A spin-6 Bose gas with collision energies 4, 2, 0, 6, 8, 5, 5: bounds for all particle numbers

N bosons of spin f = 6 share one spatial mode, so each has 13 states. With n_F the number of pairs of total spin F = 0, 2, 4, 6, 8, 10, 12,
H = 4 n₀ + 2 n₂ + 6 n₆ + 8 n₈ + 5 n₁₀ + 5 n₁₂.
Bound the ground-state energy E_N for every N, and the energy per pair e = lim 2E_N/N².

Bounds are rounded outwards (lower ones down, upper ones up), and the certificate's constant and x_F terms down. Gaps and percentages come from the printed numbers, and pair fractions are rounded to sum to 1.

The energy per pair is linear in the fractions x_F of pairs with each F, and any condensate bounds it from above. In one Zeeman state the x_F are squared Clebsch–Gordan coefficients, and the energies are about 5 for |6⟩, 5 for |5⟩, 6.015 for |4⟩, 5.801 for |3⟩, 4.571 for |2⟩, 4.499 for |1⟩ and 4.610 for |0⟩. The lowest has x = (0, 21/143, 280/2431, 420/3553, 360/2717, 16170/96577, 2376/7429). Among all superpositions of two Zeeman states, the following have the two lowest interior minima. The state √p |6⟩ + √(1 − p) |−6⟩ has 5 p² + 5 (1 − p)² + (120095/29393) p(1 − p), which is 414025/117572 ≤ 3.522 at p = 1/2. The state √p |6⟩ + √(1 − p) |−5⟩ has at most 5 p² + 5 (1 − p)² + 4.4557 p(1 − p), which is at most 3.614 at p = 1/2. A search over all 13 amplitudes finds nothing below the best of these, so e ≤ 3.522, with x ≈ (0.07692, 0.24176, 0.14399, 0.03406, 0.00318, 0.00009, 0.50000).

For k = 1, …, 12, the rank-k multipole's square, N + 2 Σ R_k(F) n_F with the 6j symbol R_k(F) = 13{6 6 F; 6 6 k}, isn't negative. So G_k = Σ R_k(F) x_F ≥ −1/(N − 1), which tends to 0. Minimizing over the x_F under such conditions bounds e from below. Start from e ≥ 0 at x₄ = 1, and each time impose the violated one that gains most. Only the closest runners-up are named, and bounds come from the unrounded minima.
1. G₁ = (−42 x₀ − 39 x₂ − 32 x₄ − 21 x₆ − 6 x₈ + 13 x₁₀ + 36 x₁₂)/42 is −16/21 there. Imposing G₁ ≥ 0 gives e ≥ 2.352, at x₄ = 9/17 and x₁₂ = 8/17. In its place, G₄ (which was −0.37) would give 1.004, G₆ (which was −0.27) would give 0.843 and G₉ (which was −0.35) would give 0.827.
2. G₉ = (−9044 x₀ + 4522 x₂ − 3192 x₄ + 1505 x₆ + 2762 x₈ + 349 x₁₀ + 4 x₁₂)/9044 is −0.187 there. Imposing G₉ ≥ 0 gives e ≥ 2.880, at x₂ ≈ 0.210, x₄ ≈ 0.298 and x₁₂ ≈ 0.492. In its place, G₆ (which was −0.13) would give 2.799, G₄ (which was −0.096) would give 2.659 and G₇ (which was −0.030) would give 2.525.
3. G₁₀ = (624036 x₀ − 222870 x₂ − 20976 x₄ + 254541 x₆ + 77694 x₈ + 4981 x₁₀ + 36 x₁₂)/624036 is −0.085 there. Imposing G₁₀ ≥ 0 gives e ≥ 3.428, at x₂ ≈ 0.137, x₄ ≈ 0.260, x₆ ≈ 0.141 and x₁₂ ≈ 0.462. In its place, G₆ (which was −0.092) would give 3.135.
4. G₈ = (49742 x₀ − 23902 x₂ + 17461 x₄ − 16485 x₆ + 18657 x₈ + 6193 x₁₀ + 121 x₁₂)/49742 is −0.020 there. Imposing G₈ ≥ 0 gives e ≥ 3.491, at x₂ ≈ 0.129, x₄ ≈ 0.265, x₆ ≈ 0.127, x₈ ≈ 0.026 and x₁₂ ≈ 0.453. In its place, G₆ (which was −0.020) would give 3.459.
5. G₆ = (14212 x₀ − 1938 x₂ − 3800 x₄ + 5253 x₆ − 4710 x₈ + 5797 x₁₀ + 484 x₁₂)/14212 is −0.035 there. Imposing G₆ ≥ 0 gives e ≥ 3.502, at x₀ ≈ 0.038, x₂ ≈ 0.185, x₄ ≈ 0.205, x₆ ≈ 0.082, x₈ ≈ 0.013 and x₁₂ ≈ 0.477.
All 12 now hold. As Σ x_F = 1,
4 x₀ + 2 x₂ + 6 x₆ + 8 x₈ + 5 x₁₀ + 5 x₁₂ ≥ 3.5016 + 1.72 G₁ + 8.71 G₉ + 7.194 G₁₀ + 3.432 G₈ + 0.3012 G₆ + 0.0223 x₁₀,
so for every N, 3.5016 N(N − 1) − 21.3572 N ≤ 2E_N ≤ (414025/117572) N(N − 1). This certificate is rounded. The unrounded one, which isn't printed, proves the stronger 3.502.

Unrounded, the best condensate has, for k ≤ 8, G₁ = 0, G₂ ≈ 0.63, G₃ = 0, G₄ ≈ 0.21, G₅ = 0, G₆ ≈ 0.034, G₇ = 0, G₈ ≈ 0.0024. With its energy rounded up to 3.522, the excess of 0.0204 over 3.5016 comes from the certificate's terms (multiplier times value in the unrounded state), led by 0.3012·0.0341 for G₆ (50%), 3.432·0.00243 for G₈ (41%) and 7.194·5.77×10⁻⁵ for G₁₀ (2%). The other 7% is rounding.

Any q of the bosons have at least the q-particle ground energy, so that energy per pair also bounds e. It can be taken for the plain H, or after subtracting the best multiples of the G_k.
q | levels | e ≥, plain | e ≥, with G_k | gap | time
2 | 7 | 0.000 | 3.502 | 1.3% | 2 ms
3 | 25 | 2.088 | 3.502 | 1.3% | 0.2 s
4 | 86 | 2.320 | 3.502 | 1.3% | 0.5 s
6 | 676 | 2.888 | 3.502 | 1.3% | 1 s
Gaps are shares of 458/91 − 3.522, the gain over the mean pair energy. So 3.502 ≤ e ≤ 3.522, with the lower bound from the unrounded certificate. With the energy capped at that upper bound, the linear program proves that the optimal condensate has a spin per boson, √(42 G₁), of at most 0.70.

At finite N, the bounds on E_N are:
N | ≥ (same certificate) | ≥ (linear program at this N) | ≤ (diagonalization) | ≤ (condensate)
4 | −21.8 | 7.9 | 14.0 | 21.2
5 | −18.4 | 15.8 | 27.9 | 35.3
6 | −11.6 | 27.3 | 43.4 | 52.9
8 | 12.6 | 59.4 | 86.9 | 98.7
9 | 29.9 | 80.6 | 114.9 | 126.8